Two-sided bounds on the π ionization energies of luminol

Luminol, C₈H₇N₃O₂, has the SMILES Nc1cccc2c(=O)[nH][nH]c(=O)c12, whose order numbers its heavy atoms. It is held planar, with these (y, z) in Å: N1 (−1.36, −2.35), C2 (−0.26, −1.54), C3 (1.04, −2.10), C4 (2.17, −1.29), C5 (2.06, 0.10), C6 (0.79, 0.68), C7 (0.71, 2.16), O8 (1.67, 2.92), N9 (−0.57, 2.66), N10 (−1.72, 1.88), C11 (−1.71, 0.51), O12 (−2.80, −0.09), C13 (−0.38, −0.12), H on N1 (−1.26, −3.35), H on N1 (−2.28, −1.91). The other hydrogens lie on the outer bisectors, with C–H = 1.09 Å and N–H = 1.01 Å. Ĥ is the Coulomb Hamiltonian of 8 of its 16 valence π electrons (84 electrons in all are frozen) in 8 orbitals: π₅² π₆² π₇² π₈² of Hartree–Fock (RHF) in 6-31G, and the lowest 4 of the 5 virtual π combinations closest to the STO-3G space. Its rounded integrals define a finite-basis problem, not the continuum one. Energies are in eV, with totals counted from E(RHF) = −619.836 Eh. The Fock levels are π₅ −12.44 (34% on N1), π₆ −10.10, π₇ −9.69, π₈ −8.24 (26% on N1), π₉ 3.48 (19% on C6), π₁₀ 5.02 (23% on C2), π₁₁ 7.57 (23% on C11) and π₁₂ 8.38. Percentages are uncertified weights of orbitals on atoms and, below, of vectors in excitations i → a of the RHF determinant (only the largest are listed).

ψ is the lowest of 1764 ¹A′ states (in Cs). Bound the vertical ionization energies I₁ ≤ I₂ ≤ …, counted within each symmetry, to ²A″ states of C₈H₇N₃O₂⁺ in the same orbitals, with trial spaces of up to n + 1 holes and n particles (1h, 2h1p, …) and sharp floors under higher levels. Bounds are rounded outwards. Widths are taken from the printed bounds; other table entries, intermediate steps and diagnostics use unrounded values.

As exceptions, the intervals for I + ε and comparisons between bounds come from the printed numbers. In the tables, the Ritz value θ₁ is an upper bound, and so is rounded up.

A converged Temple bound fixes ψ's energy at −1.1608. Counted from there, Ritz values θ_j are upper bounds on I_j. Let W be the Gram matrix of their residuals, with W₁₁ = σ₁². Let β_m be level m + 1, rounded down after an untimed diagonalization and proved by a Cholesky factorization, so that I_(m+1) ≥ β_m. If θ_m < β_m, the eigenvalues of the m×m matrix θ_j δ_jk − W_jk/√((β_m − θ_j)(β_m − θ_k)) are lower bounds on I₁ to I_m (Lehmann; Temple for m = 1).

²A″ has 2352 states, beginning with 91% π₈ hole, 89% π₇ hole, 91% π₆ hole and 80% π₅ hole, and β₁ = 9.34, β₂ = 10.02 and β₃ = 11.57. The bare π₈ hole has θ = 8.236 + 1.161, and 31% of its variance is from 2h1p terms; its largest part is 8.0% π₅ π₈ → π₁₀. At 3h2p, θ₁ = 8.068, θ₂ = 9.426, W₁₁ = 1.905, W₂₂ = 2.393 and |W₁₂| = 0.05435. Temple gives I₁ ≥ 8.068 − 1.905/(9.34 − 8.068) ≈ 6.57. For m = 2 the diagonal is 8.068 − 1.905/1.952 = 7.09 and 9.426 − 2.393/0.594 = 5.40, and the coupling 0.05435/√(1.952×0.594) = 0.0505, so I₁ ≥ 5.39 and I₂ ≥ 7.09.
space | size | ms | θ₁ | σ₁ | I₁ ≥ (m = 1) | I₁ ≥ (m = 2) | I₁ ≥ (m = 3) | I₂ without β₁ | I₃ without β₂
1h | 4 | 13 | 9.40 | 4.94 | – | – | −56.74 | [−25.04, 10.86] | [−1.81, 11.27]
2h1p | 68 | 8 | 8.84 | 4.17 | −25.93 | – | −9.01 | [−4.26, 10.27] | [2.48, 10.79]
3h2p | 412 | 18 | 8.07 | 1.38 | 6.57 | 5.39 | 7.52 | [8.30, 9.43] | [9.07, 10.08]
4h3p | 1176 | 210 | 8.03 | 0.831 | 7.50 | 7.67 | 7.83 | [9.02, 9.37] | [9.71, 10.05]
5h4p | 1940 | 930 | 8.0129 | 0.156 | 7.9945 | 8.0007 | 8.0060 | [9.339, 9.351] | [10.018, 10.030]
6h5p | 2284 | 1200 | 8.0125 | 0.0644 | 8.0093 | 8.0104 | 8.0113 | [9.3486, 9.3500] | [10.0280, 10.0295]
At 3h2p, m = 3 is 2.7 times as tight as Temple. At 3h2p, m = 2 is 1.8 times looser than Temple.

The best bounds, including those from β, compare with Koopmans' theorem (ε is the Fock level, as rounded) as follows, for the distinct tabulated levels enclosed to within 2 eV:
state | largest part | I | width/I | Koopmans' −ε | I + ε
1 ²A″ | 91% π₈ hole | [8.0113, 8.0125] | 0.015% | 8.24 | [−0.2287, −0.2275]
2 ²A″ | 89% π₇ hole | [9.3486, 9.3500] | 0.015% | 9.69 | [−0.3414, −0.3400]
3 ²A″ | 91% π₆ hole | [10.0280, 10.0295] | 0.015% | 10.10 | [−0.0720, −0.0705]